Bose–Hubbard model on the three-dimensional Lieb lattice at filling 2/3

Each site of the infinite three-dimensional Lieb lattice (A sites at the corners of cubes and B sites on their edges) holds any number of bosons, n = b†b. An A site (1/4 of all) has 6 neighbours, and a B site has 2 neighbours.
H = −Σ_⟨ij⟩ K_ij + Σ u_i, with K_ij = b_i†b_j + h.c. and u = 5n(n − 1).
Bound e, the lowest energy per site at mean density ⟨n⟩ = 2/3.

Bounds and percentage ranges are rounded outwards (lower ends down, upper ends up). Gaps and other percentages come from the printed numbers.

Anderson's bound writes H as a sum of overlapping cluster Hamiltonians h, each at least its lowest level. A chemical potential handles the density: replacing u by v = u + 0.22n shifts e by 11/75. Each h conserves N = Σ n, so small N can be diagonalized (levels at or near the minimum are rounded down, to certified floors). For the tail of large N, h is bounded by a sum of one-site floors, since ±K_ij ≤ n_i + n_j.
A bond, from A to B, has h = −K₁₂ + (1/6)v₁ + ½v₂. On |0, 2⟩, |1, 1⟩, |2, 0⟩ it is [5.22, −√2, 0; −√2, 11/75, −√2; 0, −√2, 1.74]. For N = 0…3 the lowest levels are 0, −0.9274, −0.9283, 0.365. For whole n the floor is (5/6)n² − (539/300)n ≥ 3n − 6.89 on A and 2.5n² − 3.39n ≥ 3n − 3.89 on B, so h ≥ 3N − 10.78, which is at least 1.22 from N = 4 on. So e ≥ −11/75 + 3/2 × (−0.9283) ≥ −1.540.

For the star of bonds around an A site, let h be u + 0.13n at the centre, plus the mean of 3u + 0.39n − 6K over its 6 neighbours. For N = 0…8 the lowest levels are 0, −2.352, −3.589, −4.351, −4.732, −4.7328, −4.283, −3.128, −0.511. For whole n the floor is 5n² − 10.87n ≥ 4n − 9.87 on the centre and 2.5n² − 3.435n ≥ 4n − 4.935 on each of 6 tips, so h ≥ 4N − 39.48, which is at least −3.48 from N = 9 on. The stars add up to H with u replaced by u + 0.13n, so e ≥ −13/150 + 1/4 × (−4.7328) ≥ −1.270.

Trial states bound e from above. The best Gutzwiller product of one-site states that was found has probabilities P(0), P(1), … ≈ 0.318, 0.583, 0.095, 0.004, <0.001, … with |⟨b⟩| = 0.80 on A, and 0.396, 0.581, 0.023, <0.001, … with |⟨b⟩| = 0.65 on B. From its unrounded amplitudes, on-site energy 0.443 and hopping −1.546 give e ≤ −1.103. Products of clusters of 2 and 1 sites, holding 1/6 of the bonds, give −1.114. Those of 4 sites, holding 1/2 of the bonds, give −1.139.

In the table, a cluster's bonds first have equal weights within a class, each with its share of its ends. Then each u, n and bond gets its own weight. The chemical potential is optimized for every entry. Sectors up to the listed N (lower for a row's smaller clusters) are certified one by one, on symmetric states, which hold the lowest level by Perron–Frobenius. A double star is a bond and every bond that touches it. Gaps from the reweighted bounds to −1.139 are relative to T = 1.56, the size of the hopping energy in the cluster product.
clusters | sites | N ≤ | states in the largest sector | e ≥ (equal) | e ≥ (reweighted) | gap | seconds
bonds | 2 | 24 | 25 | −1.539 | −1.539 | 26% | 0.05
stars | 7, 3 | 14 | 388 | −1.316 | −1.270 | 8.4% | 0.3
double stars | 8 | 15 | 6309 | −1.273 | −1.261 | 7.8% | 1

Once averaged over the lattice's symmetries, a state has the same ⟨n⟩, ⟨u⟩ and ⟨K⟩ throughout each class, and reweighting exploits that. The optimum of the equally weighted double stars has these uncertified averages:
part | averages | its best share of the class's u or K
α: 1 B site of degree 2 | ⟨n⟩ = 0.63, ⟨u⟩ = 0.19 | 0.28
β: 1 A site of degree 6 | ⟨n⟩ = 0.79, ⟨u⟩ = 1.04 | 0.96
γ: 5 B sites of degree 1 | ⟨n⟩ = 0.62, ⟨u⟩ = 0.19 | 0.72
δ: 1 A site of degree 1 | ⟨n⟩ = 0.80, ⟨u⟩ = 0.82 | 0.04
1 bond α–β | ⟨K⟩ = 1.02 | 0.21
5 bonds β–γ | ⟨K⟩ = 1.11 | 0.73
1 bond α–δ | ⟨K⟩ = 1.18 | 0.06
After reweighting, ⟨u⟩ = 0.19 on B sites, ⟨u⟩ = 1.02 on A sites and ⟨K⟩ = 1.11 on bonds. Leaving the weights of n, of u or of the bonds unoptimized gives −1.261, −1.267 or −1.272. With all weights free, also making equivalent sites agree on every P(n) up to n = 4 adds nothing visible. At the reweighted optimum (−1.261) the 8-site cluster has N = 5 and 6 with weights 0.67 and 0.33. Thus −1.261 ≤ e ≤ −1.139, and the Gutzwiller bound is too high by 2.3% to 11% of T.

With the hopping scaled by s, using reweighted double stars:
s | e ≥ | Gutzwiller e ≤ | its largest |⟨b⟩|
1/4 | −0.231 | −0.192 | 0.57
1/2 | −0.521 | −0.437 | 0.66
3/4 | −0.867 | −0.741 | 0.73
5/4 | −1.693 | −1.510 | 0.84
3/2 | −2.154 | −1.951 | 0.88
2 | −3.135 (limited by the tail) | −2.902 | 0.93
As e is concave in s, the true hopping energy at s = 1 is at least (−3.135 + 1.139)/1 = −1.996 and at most (−1.139 + 0.521)/0.5 = −1.236.